Grand potential of free fermions on the fluorite net with two types of bond at T = 1/2

The infinite fluorite net has sites A, B and C in each cell (r₁,r₂,r₃). With a bare letter meaning cell 0, the bonds of type 1 are the translates of A–B, A–B(−1,0,0), A–B(0,−1,0), B–C, B–C(−1,0,0) and B–C(0,−1,0); those of type 2 are the translates of A–B(0,0,−1) and B–C(0,0,−1). Spinless fermions hop with the one-particle matrix h, whose elements are −1 on type 1 and −2 on type 2, at zero chemical potential. With Boltzmann's constant 1, bound W = −T ln 2 − Ω, where Ω is the grand potential per site.

Bounds are rounded outwards (lower ones down, upper ones up), and the gaps between them come from the printed numbers.

Over h's eigenvalues ε, Ω = ⟨ε⟩/2 − T⟨ln 2cosh(ε/2T)⟩. So W is the mean of g(x) = (1/2) ln cosh(√x) over the spectrum of x = h². As a sum of T ln(1 + x/ν²) over Matsubara frequencies ν, g has derivatives of alternating sign. The absolute entries of h map the site weights (2, 3, 2) to (15, 20, 15), at most 15/2 times as much, so x ≤ 225/4.

Summing the squares in a row of hᵏ gives the diagonal of h²ᵏ.
At A and C, h²: 2² + 3×1² = 7; h⁴: 7² + 4×4² + 9×2² + 9×1² = 158; h⁶: 40² + 3×26² + 12×8² + 6×4² + 6×2² = 4516; h⁸: 158² + 3×108² + 104² + 9×72² + 6×48² + 3×38² + 10×24² + 15×16² + 12×12² + 18×8² + 6×6² + 9×4² + 12×2² = 148472.
At B, h²: 2×2² + 6×1² = 14; h⁴: 14² + 6×4² + 6×2² = 316; h⁶: 2×40² + 6×26² + 24×8² + 12×4² + 12×2² = 9032; h⁸: 316² + 6×144² + 6×96² + 12×32² + 18×16² + 6×8² + 6×4² = 296944.

For k = 0, 1, …, the moments mₖ = ⟨xᵏ⟩ begin 1, 28/3, 632/3, 18064/3, 593888/3, 21348928/3, 814731392/3, 32422958848/3. The means of (225/4 − x)xᵏ begin 563/12, 943/3, 17486/3, 422212/3, 12057272/3, 386145808/3.

A Gauss, Radau or Lobatto rule replaces the spectrum by a few weighted nodes with the same moments up to order K, fixing none, one or both ends of x's range as nodes. The others are the roots of a polynomial that is orthogonal under the weight which vanishes at those ends. The rule integrates a Hermite interpolant of g, whose remainder has one sign, so rules with a node at 0 give lower bounds and the others upper bounds.
K = 1: Lobatto gives (563/675) g(0) + (112/675) g(225/4), so W ≥ 0.564.
   Gauss gives g(28/3), so W ≤ 1.183.
K = 2: Radau gives (139/237) g(0) + (98/237) g(158/7), so W ≥ 0.838.
   Radau gives 0.94685 g(3772/563) + 0.053148 g(225/4) ≈ 0.900 + 0.181, so W ≤ 1.081.
K = 3: Lobatto gives 0.5327 g(0) + 0.4496 g(18.54) + 0.01773 g(225/4) ≈ 0 + 0.812 + 0.060, so W ≥ 0.872.
   Gauss, from the roots of 139x² − 4562x + 13296, gives 0.7685 g(3.233) + 0.23148 g(29.587) ≈ 0.4350 + 0.5493, so W ≤ 0.985.
K = 4: Radau, from the roots of 277x² − 13574x + 127680, gives 0.4648 g(0) + 0.42770 g(12.695) + 0.10751 g(36.309) ≈ 0 + 0.6139 + 0.2867, so W ≥ 0.900.
   Radau, from the roots of 1047937x² − 28624694x + 61590480, gives 0.7032 g(2.355) + 0.28821 g(24.961) + 0.008597 g(225/4) ≈ 0.3118 + 0.6201 + 0.0293, so W ≤ 0.962.
K = 5: Lobatto, from the roots of x² − 43.158x + 352.55, gives 0.4439 g(0) + 0.4075 g(10.94) + 0.1450 g(32.21) + 0.003588 g(225/4) ≈ 0 + 0.533 + 0.361 + 0.012, so W ≥ 0.906.
   Gauss, from the roots of 11127x³ − 648910x² + 8530568x − 9914304, gives 0.5979 g(1.285) + 0.3336 g(17.57) + 0.06851 g(39.46) ≈ 0.1611 + 0.5836 + 0.1914, so W ≤ 0.937.

Gaps are relative to the last row's midpoint, W ≈ 0.917, and some odd K are skipped.
K | W ≥ | W ≤ | gap/W
6 | 0.912 | 0.930 | 2.0%
7 | 0.9143 | 0.9232 | 0.97%
8 | 0.9160 | 0.9213 | 0.58%
10 | 0.9170 | 0.9187 | 0.19%
12 | 0.91730 | 0.91784 | 0.059%
14 | 0.91740 | 0.91759 | 0.021%
These rules and 14 exact moments took 0.3 s. The high-temperature series begins 7/3 − 79/9 + 9032/135 − 631006/945 ≈ −607.3, with growing terms. Over a range of T, K = 8 gives:
T | W ≥ | W ≤
2 | 0.487459 | 0.487460
1 | 0.73021 | 0.73039
1/2 | 0.9160 | 0.9213
1/4 | 1.021 | 1.048
1/8 | 1.074 | 1.128

Now reverse the hopping's sign on the bond B–C and its translates.
At A and C, h²: 2² + 3×1² = 7; h⁴: 7² + 3×4² + 7×2² + 9×1² = 134; h⁶: 36² + 2×24² + 14² + 5×8² + 6×4² + 4×2² = 3076.
At B, h²: 2×2² + 6×1² = 14; h⁴: 14² + 4×4² + 2×2² = 268; h⁶: 2×36² + 4×24² + 2×14² + 10×8² + 12×4² + 8×2² = 6152.
The moments become 1, 28/3, 536/3, 12304/3, 313952/3, 8542528/3, …, first differing at m₂. With the same K for both models, it takes K = 5 to prove that this lowers Ω, by W ≥ 0.951 against the old bound, W ≤ 0.937.